A wire with three sharp bends

A hard-walled strip of width 1 has mitred corners. Its centre line comes from infinity, turns 60° left at A, runs 3, turns 45° right at B, runs 1, turns 60° left at C, and goes on for ever. Bound the eigenvalues λₙ of −∇² below the continuum's edge π².

Bounds are rounded outwards (lower ones down, upper ones up). Gaps and binding energies come from the printed numbers.

Let the two leads start 1/4 beyond the first and last inner corners. Cut each lead off. A hard wall at the cut raises the levels. A Robin wall with the coefficient κ = √(t − ε), where t is that lead's threshold, can only lower any level that lies below the energy ε. With ε at the edge, finite elements (Lehmann–Goerisch from below, Ritz from above) bracket the count:

lead kept, in widths | Robin levels ≥ | hard levels ≤ | count | time
0 | 9.338, 9.596, 11.16 | 10.08 | 0 to 2 | 0.5 s
1/2 | 9.451, 9.678, 10.86 | 9.837, 10.47 | 1 to 2 | 0.2 s
3/2 | 9.536, 9.741, 10.45 | 9.652, 10.02 | 1 to 2 | 0.3 s

Putting ε at each level gives the lower bounds below, and trial tails that decay at the rate κ give the upper ones. Binding is the edge minus the upper bound.

n | κ | lower | upper | binding/edge | gap/binding
1 | 0.5346 | 9.58338 | 9.58359 | 2.90% | 0.073%
2 | 0.2578 | 9.80273 | 9.80305 | 0.67% | 0.48%

So exactly two levels lie below the edge, and the hard walls miss one. By the same method, a lone bend has its lowest level in [9.8208, 9.8210] at 45° and [9.7195, 9.7199] at 60°. So by the upper bounds λ₁ binds 1.91 times as strongly as the sharpest bend alone. The table gives the trial probabilities (uncertified).

n | AB | BC | both ends
1 | 36.3% | 24.5% | 39.2%
2 | 19.4% | 6.4% | 74.2%